Is the CCSD density matrix that of any state? ClCF with C–Cl at 2.5 Å, (8e, 6o)

The model geometry is Cs, with these bond lengths in Å: C–F 1.29; C–Cl 1.74. Angle: Cl–C–F 107°. From there C–Cl is set to 2.5 Å, the pieces moving rigidly. H is the Coulomb Hamiltonian of 8 electrons in the 6 natural orbitals of a ¹A′ CASSCF/def2-SVP solution, with 12 inner orbitals (11 a′, 1 a″) kept full. This finite model is defined by its integrals in double precision, and its lower bounds say nothing about the continuum.

Orbitals (Cs labels; main atomic weights):
1 (a″): F 2pπ
2 (a″): Cl 3pπ
3 (a′): on C; C 2s 74%, C 2p 18%
4 (a′): σ(C–Cl); Cl 3p 60%, C 2p 34%
5 (a′): σ*(C–Cl); C 2p 61%, Cl 3p 32%
6 (a″): C 2pπ

The determinant Φ with occupations |222200⟩ lies at −596.3521 hartree. E is H's lowest singlet eigenvalue, in millihartree (mEh) from there, and −E will be called the correlation energy. Which positivity conditions do the CCSD moments break, and does that take the CCSD energy below E?

Energy bounds are rounded outwards (lower ones down, upper ones up), and the Hartree–Fock, MP2, CCSD and CCSD(T) energies towards E. The bounds' gaps, and the percentages that follow, come from the printed numbers.

⟨H⟩ is linear in the one- and two-electron density matrices (the moments), so its minimum under conditions that every state obeys is a lower bound, here certified in interval arithmetic. The minimizing moments are called the optimum. With annihilators a, occupations n = a†a and their total N, ⟨B†B⟩ ≥ 0 for any linear combination B of monomials aa (D), a†a† (Q) or a†a (G). For aaa (T1) or a†aa (T2), the three-electron terms cancel in ⟨B†B + BB†⟩ ≥ 0. The moments are spin-invariant, and obey the sum rules ⟨X(N − 8)⟩ = ⟨XS_z⟩ = 0 for X = 1 or a†a.

Full CI (57 ¹A′ functions) gives a state Ψ with the leading weights |222200⟩ 0.867, |222020⟩ 0.075, |212111⟩ 0.017, |220202⟩ 0.017, |221102⟩ 0.0063, |212021⟩ 0.0056. Ψ proves E ≤ −80.347 and is numerically exact, so a lower bound's gap to that is its own slack. MP2, CCSD (iterated from the CISD amplitudes) and CCSD(T) are floating-point values for the same H, on the restricted Hartree–Fock solution that Φ relaxes to. Its HOMO–LUMO gap is 0.42 hartree. In mEh from Φ, it lies at −3.926, MP2 at −47.195, CCSD at −76.505 and CCSD(T) at −78.449.

The CCSD moments are symmetrized matrix elements between its left (Λ) and right states. They obey the sum rules and give its energy, but since the two states differ, squares need not be positive. Like the optima, they are uncertified. In this selection, n with no arrow counts both spins, and S is an orbital's spin.
rounded mean of | Ψ | CCSD | DQG+T1+T2 | DQG
n₁ | 1.998 | 1.997 | 1.998 | 1.997
n₂ | 1.972 | 1.995 | 1.972 | 1.966
n₃ | 1.946 | 1.946 | 1.946 | 1.937
n₄ | 1.806 | 1.815 | 1.806 | 1.800
n₅ | 0.194 | 0.183 | 0.194 | 0.198
n₆ | 0.083 | 0.063 | 0.084 | 0.103
a†₅↑a†₅↓a₄↓a₄↑ | −0.259 | −0.277 | −0.258 | −0.249
a†₆↑a†₆↓a₃↓a₃↑ | −0.136 | −0.141 | −0.135 | −0.135
a†₅↑a†₅↓a₃↓a₃↑ | −0.051 | −0.047 | −0.052 | −0.078
S₂·S₆ | −0.019 | −0.003 | −0.019 | −0.020
S₄·S₅ | −0.014 | −0.004 | −0.014 | −0.017

An eigenvalue is the least value of a condition's mean square over B with coefficients of norm 1. For the CCSD moments:
condition | eigenvalue | its operator B
D | −0.00036 | 0.82 a₆↓a₆↑ − 0.54 a₅↓a₅↑ − 0.14 a₄↓a₄↑ + 0.10 a₃↓a₃↑ + …
Q | −0.00060 | 0.97 a†₂↑a†₅↑ + 0.18 a†₁↑a†₅↑ − 0.14 a†₂↑a†₄↑ + 0.10 a†₄↑a†₆↑ + …
G | −0.0014 | 0.69 a†₂↑a₆↑ + 0.69 a†₂↓a₆↓ − 0.11 a†₄↑a₅↑ − 0.11 a†₄↓a₅↓ + …
T1 | −0.0014 | 0.70 a₆↓a₅↑a₂↑ − 0.69 a₆↑a₅↑a₂↓ + 0.12 a₆↓a₆↑a₄↑ + …
T2 | −0.0016 | 0.41 a†₄↓a₆↑a₂↓ − 0.40 a†₄↓a₆↓a₂↑ + 0.35 a†₃↓a₆↓a₂↑ − 0.35 a†₃↓a₆↑a₂↓ + 0.23 n₃↓a₃↑ + …

CCSD violates D, for example on orbitals 2 [Cl 3pπ], 4 [σ(C–Cl)], 5 [σ*(C–Cl)] and 6 [C 2pπ]. Take B₁ = a₄↑a₂↑, B₂ = a₅↑a₂↑ and B₃ = a₆↑a₅↑.
rounded mean of | Ψ | CCSD
B₁†B₁ = n₂↑n₄↑ | 0.89663 | 0.90577
B₂†B₂ = n₂↑n₅↑ | 0.08922 | 0.09089
B₃†B₃ = n₅↑n₆↑ | 0.01000 | 0.00052
B₁†B₂ = n₂↑a†₄↑a₅↑ | −0.00550 | −0.02224
B₁†B₃ = a†₂↑a†₄↑a₆↑a₅↑ | 0.05670 | 0.02223
B₂†B₃ = −n₅↑a†₂↑a₆↑ | −0.01687 | −0.00310
For B = B₁ − B₂ − 33B₃, the last column gives ⟨B†B⟩ = 0.90577 + 0.09089 + 1089×0.00052 + 2×0.02224 − 66×0.02223 − 66×0.00310 = −0.06436, against 7.03123 in Ψ.

CCSD violates Q, for example on orbitals 2 [Cl 3pπ], 4 [σ(C–Cl)], 5 [σ*(C–Cl)] and 6 [C 2pπ]. Take B₁ = a†₅↑a†₆↑, B₂ = a†₄↑a†₆↑ and B₃ = a†₂↑a†₅↑.
rounded mean of | Ψ | CCSD
B₁†B₁ = (1−n₅↑)(1−n₆↑) = 1 − n₅↑ − n₆↑ + n₅↑n₆↑ | 0.8713 | 0.8774
B₂†B₂ = (1−n₄↑)(1−n₆↑) = 1 − n₄↑ − n₆↑ + n₄↑n₆↑ | 0.0831 | 0.0877
B₃†B₃ = (1−n₂↑)(1−n₅↑) = 1 − n₂↑ − n₅↑ + n₂↑n₅↑ | 0.0060 | 0.0016
B₁†B₂ = −(1 − n₆↑)a†₄↑a₅↑ | 0.0051 | 0.0221
B₁†B₃ = (1 − n₅↑)a†₂↑a₆↑ | −0.0169 | 0.0327
B₂†B₃ = a₆↑a₄↑a†₂↑a†₅↑ = a†₂↑a†₅↑a₆↑a₄↑ | −0.0217 | −0.0083
For B = B₁ − 2B₂ − 19B₃, the last column gives ⟨B†B⟩ = 0.8774 + 4×0.0877 + 361×0.0016 − 4×0.0221 − 38×0.0327 − 76×0.0083 = −0.1560, against 2.3423 in Ψ.

CCSD violates G, for example on orbitals 2 [Cl 3pπ], 4 [σ(C–Cl)], 5 [σ*(C–Cl)] and 6 [C 2pπ]. Take B₁ = a†₆↑a₄↓, B₂ = a†₆↑a₅↓ and B₃ = a†₂↑a₄↓.
rounded mean of | Ψ | CCSD
B₁†B₁ = n₄↓(1−n₆↑) = n₄↓ − n₄↓n₆↑ | 0.87593 | 0.88109
B₂†B₂ = n₅↓(1−n₆↑) = n₅↓ − n₅↓n₆↑ | 0.08610 | 0.09059
B₃†B₃ = (1−n₂↑)n₄↓ = n₄↓ − n₂↑n₄↓ | 0.00575 | 0.00142
B₁†B₂ = (1 − n₆↑)a†₄↓a₅↓ | −0.00490 | −0.02180
B₁†B₃ = −n₄↓a†₂↑a₆↑ | 0.01716 | −0.03256
B₂†B₃ = a†₅↓a₆↑a†₂↑a₄↓ = a†₂↑a†₅↓a₆↑a₄↓ | −0.01980 | −0.00617
For B = B₁ + 2B₂ + 21B₃, the last column gives ⟨B†B⟩ = 0.88109 + 4×0.09059 + 441×0.00142 − 4×0.02180 − 42×0.03256 − 84×0.00617 = −0.10333, against 2.79400 in Ψ.

CCSD violates T1, for example on orbitals 2 [Cl 3pπ], 4 [σ(C–Cl)], 5 [σ*(C–Cl)] and 6 [C 2pπ]. Take B₁ = a₄↑a₂↓a₂↑, B₂ = a₆↓a₆↑a₅↑, B₃ = a₆↓a₆↑a₄↑ and B₄ = a₆↑a₅↑a₂↓, with {B₁†, B₂} = 0 (braces are anticommutators).
rounded mean of | Ψ | CCSD
{B₁†, B₁} = n₂↑n₂↓n₄↑ + (1−n₂↑)(1−n₂↓)(1−n₄↑) = 1 − n₂↑ − n₂↓ − n₄↑ + n₂↑n₂↓ + n₂↑n₄↑ + n₂↓n₄↑ | 0.8921 | 0.9045
{B₂†, B₂} = n₅↑n₆↑n₆↓ + (1−n₅↑)(1−n₆↑)(1−n₆↓) | 0.8696 | 0.8761
{B₃†, B₃} = n₄↑n₆↑n₆↓ + (1−n₄↑)(1−n₆↑)(1−n₆↓) | 0.0978 | 0.1119
{B₄†, B₄} = n₂↓n₅↑n₆↑ + (1−n₂↓)(1−n₅↑)(1−n₆↑) | 0.0141 | 0.0017
{B₁†, B₃} = [n₄↑ + (1−n₄↑)]a†₂↑a†₂↓a₆↓a₆↑ = a†₂↑a†₂↓a₆↓a₆↑ | −0.0188 | −0.0072
{B₁†, B₄} = −[n₂↓ + (1−n₂↓)]a†₂↑a†₄↑a₆↑a₅↑ = −a†₂↑a†₄↑a₆↑a₅↑ | −0.0567 | −0.0222
{B₂†, B₃} = [n₆↑n₆↓ − (1−n₆↑)(1−n₆↓)]a†₅↑a₄↑ = −(1 − n₆↑ − n₆↓)a†₅↑a₄↑ | 0.0100 | 0.0210
{B₂†, B₄} = [n₅↑n₆↑ − (1−n₅↑)(1−n₆↑)]a†₆↓a₂↓ = −(1 − n₅↑ − n₆↑)a†₆↓a₂↓ | 0.0199 | −0.0327
{B₃†, B₄} = −[n₆↑ + (1−n₆↑)]a†₄↑a†₆↓a₅↑a₂↓ = −a†₄↑a†₆↓a₅↑a₂↓ | 0.0198 | 0.0062
For B = B₁ + B₂ − 2B₃ + 27B₄, the last column gives ⟨B†B + BB†⟩ = 0.9045 + 0.8761 + 4×0.1119 + 729×0.0017 + 4×0.0072 − 54×0.0222 − 4×0.0210 − 54×0.0327 − 108×0.0062 = −0.2219, against 8.3414 in Ψ.

CCSD violates T2, for example on orbitals 1 [F 2pπ], 2 [Cl 3pπ], 4 [σ(C–Cl)], 5 [σ*(C–Cl)] and 6 [C 2pπ]. Take B₁ = a†₁↓a₆↑a₅↑, B₂ = a†₁↓a₆↑a₄↑ and B₃ = a†₁↓a₅↑a₂↑.
rounded mean of | Ψ | CCSD
{B₁†, B₁} = (1−n₁↓)n₅↑n₆↑ + n₁↓(1−n₅↑)(1−n₆↑) = n₁↓ − n₁↓n₅↑ − n₁↓n₆↑ + n₅↑n₆↑ | 0.8714 | 0.8773
{B₂†, B₂} = (1−n₁↓)n₄↑n₆↑ + n₁↓(1−n₄↑)(1−n₆↑) | 0.0841 | 0.0889
{B₃†, B₃} = (1−n₁↓)n₂↑n₅↑ + n₁↓(1−n₂↑)(1−n₅↑) | 0.0061 | 0.0016
{B₁†, B₂} = [(1−n₁↓)n₆↑ − n₁↓(1−n₆↑)]a†₅↑a₄↑ = −(n₁↓ − n₆↑)a†₅↑a₄↑ | 0.0051 | 0.0221
{B₁†, B₃} = −[(1−n₁↓)n₅↑ − n₁↓(1−n₅↑)]a†₆↑a₂↑ = (n₁↓ − n₅↑)a†₆↑a₂↑ | −0.0169 | 0.0326
{B₂†, B₃} = [(1−n₁↓) + n₁↓]a†₄↑a†₆↑a₅↑a₂↑ = a†₄↑a†₆↑a₅↑a₂↑ | −0.0217 | −0.0083
For B = B₁ − 2B₂ − 19B₃, the last column gives ⟨B†B + BB†⟩ = 0.8773 + 4×0.0889 + 361×0.0016 − 4×0.0221 − 38×0.0326 − 76×0.0083 = −0.1475, against 2.3825 in Ψ.

The lower bounds L are:
conditions | L | gap over −E | seconds
DQ | −204.073 | 154% | 0.04
DQG | −83.197 | 3.5% | 0.07
DQG+T1 | −81.641 | 1.6% | 0.1
DQG+T1+T2 | −80.401 | 0.067% | 0.6
Each comes with an identity ⟨H⟩ − L = a sum of squares, which holds for any moments that obey the sum rules. Split by condition, the certificates found give, in mEh:
certificate | moments | D | Q | G | T1 | T2 | rounding | ⟨H⟩ − L
DQ | Ψ | 11.355 | 112.370 | – | – | – | 0.001 | 123.726
DQ | CCSD | 9.574 | 117.994 | – | – | – | 0.000 | 127.568
DQG | Ψ | 0.035 | 1.132 | 1.682 | – | – | 0.001 | 2.850
DQG | CCSD | 0.053 | 3.899 | 2.740 | – | – | 0.000 | 6.692
DQG+T1 | Ψ | 0.000 | 0.429 | 0.478 | 0.386 | – | 0.001 | 1.294
DQG+T1 | CCSD | 0.000 | 2.217 | 1.845 | 1.075 | – | −0.001 | 5.136
DQG+T1+T2 | Ψ | 0.000 | 0.006 | 0.000 | 0.003 | 0.043 | 0.002 | 0.054
DQG+T1+T2 | CCSD | 0.000 | 0.565 | 0.000 | 0.096 | 3.235 | 0.000 | 3.896

CCSD is at least 3.842 mEh above E (about 4.8% of −E), although no state has its moments. CCSD(T) is at least 1.898 mEh above E (about 2.4% of −E). MP2 is at least 33.152 mEh above E (about 41% of −E).